Elementary eigenfunctions of an electron and the charges 7 and −3 at E = −1/2

An electron in ℝ³ has H = −½Δ − 7/r_A + 3/r_B in atomic units, with A and B fixed R apart. In ξ = (r_A+r_B)/R and η = (r_B−r_A)/R, some eigenfunctions are an exponential times a polynomial. At which distances does that happen for axial angular momentum 3 and energy −1/2? Which levels are these, and what bounds follow at other R?

Bounds are rounded outwards (lower ones down, upper ones up). Slacks come from the printed bounds.

Put p = (1/2)R and ψ = (x+iy)³f(ξ)g(η), with AB along z. Then 2r_Ar_B(H + 1/2) acts on fg as X + Y, where
X = −(ξ²−1)∂² − 8ξ∂ + p²(ξ²−1) − 8pξ and Y = −(1−η²)∂² + 8η∂ + p²(1−η²) − 20pη,
the last coefficients being R times the charges' sum 4 and difference 10. A solution needs Xf = αf and Yg = −αg. With s = ξ − 1, X acts as follows on the powers of s that multiply e^(−ps):
1 → 0.
So it keeps polynomials of degree 0. In w = −η − 1, −Y has the same form, and keeps those of degree 6:
1 → −12p − 12pw,
w → −8 + (−8p − 8)w − 10pw²,
w² → −20w + (−4p − 18)w² − 8pw³,
w³ → −36w² − 30w³ − 6pw⁴,
w⁴ → −56w³ + (4p − 44)w⁴ − 4pw⁵,
w⁵ → −80w⁴ + (8p − 60)w⁵ − 2pw⁶,
w⁶ → −108w⁵ + (12p − 78)w⁶.

The constant forces α = 0. The leading minors of minus the 7×7 tridiagonal matrix are
12p,
96p²,
384p³ − 672p²,
−16128p³ − 20160p²,
−64512p⁴ − 403200p³ − 887040p²,
516096p⁵ + 4515840p⁴ − 10644480p³ − 53222400p²,
−6193152p⁶ + 567060480p⁴ − 4151347200p².
The last vanishes, for p ≠ 0, exactly when 16p⁴ − 1465p² + 10725 = 0. That has 2 positive roots. The zeros of f on ξ > 1 and of g on |η| < 1 then say which level it is, by Sturm's theorem, and it is named after its united-atom limit.

p ≈ 2.833, R₀ in [5.6653, 5.6654], α = 0: f ≈ e^(−pξ) has no node and g ≈ (η+4.91)(η+3.57)(η+2.62)(η+1.92)(η+1.40)(η−0.65)e^(pη) has one node, so this is 5gφ.
p ≈ 9.140, R₀ in [18.279, 18.28], α = 0: f ≈ e^(−pξ) has no node and g ≈ (η+1.91)(η+1.54)(η+1.29)(η+1.12)(η−0.70)(η−0.89)e^(pη) has 2 nodes, so this is 6hφ.

By the virial theorem the product RE falls along a level as R grows. So (−1/2)R₀/R is a lower bound at every R < R₀, and an upper bound at every R > R₀. Here it is beside enclosures from long Laguerre and Legendre series with proved tails, the slack being its distance from their nearer end:
level | R | bound | enclosure | slack/(−E)
5gφ | 5.5 | E ≥ −0.5151 | [−0.4915, −0.4914] | 4.8%
5gφ | 6 | E ≤ −0.4721 | [−0.5171, −0.5170] | 8.7%
6hφ | 17 | E ≥ −0.5377 | [−0.4862, −0.4861] | 11%
6hφ | 20 | E ≤ −0.4569 | [−0.5161, −0.5160] | 11%